The third electron miniband of an InGaAs-based superlattice with eight layers in 28.7 nm

At zero in-plane momentum, an electron's envelope u(z) has H = −(d/dz) p (d/dz) + V, with p = (38.1/m) meV nm² for a relative mass m. These model layers repeat without end:

layer | material | d (nm) | V (meV) | m
1 | In0.52Al0.48As | 1.5 | 520 | 0.075
2 | In0.53Ga0.47As | 7 | 0 | 0.043
3 | In0.52Al0.48As | 2.5 | 520 | 0.075
4 | In0.53Ga0.47As | 4 | 0 | 0.043
5 | In0.52Al0.48As | 1.5 | 520 | 0.075
6 | In0.53Ga0.47As | 5 | 0 | 0.043
7 | In0.52Al0.48As | 1.2 | 520 | 0.075
8 | In0.53Ga0.47As | 6 | 0 | 0.043

Enclose miniband 3 for all Bloch vectors, in meV.

All bounds are rounded outwards (lower ones down, upper ones up). Widths, gaps and percentages come from the printed bounds.

A free (Neumann) cut lets u jump, so it can only lower the levels. A hard (Dirichlet) one forces u = 0, and can only raise them. Neither leaves any dependence on the Bloch vector. Cutting all eight interfaces leaves boxes with levels V + p(jπ/d)², from j = 0 if free and j = 1 if hard. Here p ≈ 508.0, 886.05, 508.0, 886.05, 508.0, 886.05, 508.0, 886.05 and pπ²/d² ≈ 2228, 178.5, 802.2, 546.6, 2228, 349.8, 3482, 242.9. Rounded outwards, the free levels start 0, 0, 0, 0 and the hard ones 179, 243, 350, 547.

Cutting through the middles of layers 1, 3, 5 and 7 leaves four wells.

between layers | lowest free levels ≥ | lowest hard levels ≤
1 and 3 | 65.7, 278.2 | 96.4, 395.1
3 and 5 | 123.5 | 208.6
5 and 7 | 82.8, 406.5 | 179.1, 741.9
7 and 1 | 67.7, 320.5 | 136.7, 560.4

Sorted, these put miniband 3 in [82.8, 179.1] and miniband 4 above 123.5, which doesn't separate them.

Each level is certified by a count. A layer's solution with end values u and w gives ⟨H − E⟩ = a(u² + w²) − 2buw, where q = √(|E − V|/p), a = pq cot qd and b = pq/sin qd (hyperbolic if E < V). Adding these forms gives an exact Schur complement, a cyclic matrix in which neighbouring interfaces couple by −b (the last by +b if u is antiperiodic). So the levels below E number Σ ⌊qd/π⌋, over layers with E > V, plus that matrix's negative pivots (Wittrick–Williams).

By Floquet theory the bottom of miniband 3 is the third periodic level. At E = 124.5, with p and q unrounded in the later columns:

layer | E − V | q | qd | a | b
1 | −395.5 | 0.8824 | 1.324 | 516.60 | 256.83
2 | 124.5 | 0.3748 | 2.624 | −583.26 | 671.20
3 | −395.5 | 0.8824 | 2.206 | 459.25 | 99.96
4 | 124.5 | 0.3748 | 1.499 | 23.75 | 332.98
5 | −395.5 | 0.8824 | 1.324 | 516.60 | 256.83
6 | 124.5 | 0.3748 | 1.874 | −104.00 | 348.03
7 | −395.5 | 0.8824 | 1.059 | 570.84 | 353.48
8 | 124.5 | 0.3748 | 2.249 | −267.65 | 426.56

From the interface before layer 1, the diagonal is 248.95, −66.66, −124.01, 483.00, 540.35, 412.60, 466.84, 303.19 and the corner entry −426.56. These rounded entries have pivots 249, −332, 1235, 475, 307, 198, −146, 18.5, of the same signs as the exact ones, so the count is 0 + 2 = 2 and the bottom is above 124.5.

The top of miniband 3 is the third antiperiodic level. At E = 128:

layer | E − V | q | qd | a | b
1 | −392 | 0.8784 | 1.318 | 515.177 | 257.433
2 | 128 | 0.3801 | 2.661 | −645.263 | 727.859
3 | −392 | 0.8784 | 2.196 | 457.428 | 100.522
4 | 128 | 0.3801 | 1.520 | 17.011 | 337.199
5 | −392 | 0.8784 | 1.318 | 515.177 | 257.433
6 | 128 | 0.3801 | 1.900 | −115.206 | 355.930
7 | −392 | 0.8784 | 1.054 | 569.624 | 354.028
8 | 128 | 0.3801 | 2.280 | −289.283 | 443.958

From the interface before layer 1, the diagonal is 225.894, −130.086, −187.835, 474.439, 532.188, 399.971, 454.418, 280.341 and the corner entry 443.958. These rounded entries have pivots 226, −423, 1063, 465, 288, 170, −293, −0.61, of the same signs as the exact ones, so the count is 0 + 3 = 3 and the top is below 128.

Bisecting on the same count gives the levels for each choice of cut:

cut at | bottom ≥ | top ≤ | excess over the last row's width | time
every interface | 0 | 350 | 1.0×10⁴% | –
every barrier | 82.8 | 179.1 | 2716% | 0.5 s
middle of layer 1 only | 120.0 | 132.4 | 263% | 0.1 s on average
middle of layer 2 only | 94.7 | 173.0 | 2189% | –
middle of layer 3 only | 123.25 | 128.45 | 52% | –
middle of layer 4 only | 120.2 | 136.9 | 388% | –
middle of layer 5 only | 123.1 | 154.9 | 830% | –
middle of layer 6 only | 106.4 | 157.5 | 1394% | –
middle of layer 7 only | 93.3 | 129.8 | 967% | –
middle of layer 8 only | 108.5 | 170.8 | 1722% | –
no cut | 124.58 | 128.00 | – | 0.1 s

With no cut, the bottom is also at most 124.59 and the top at least 127.99, so the width lies in [3.40, 3.42]. Miniband 2 ends in [92.32, 92.33], so the gap below lies in [32.25, 32.27]. Miniband 4 starts in [173.24, 173.25], so the gap above lies in [45.24, 45.26].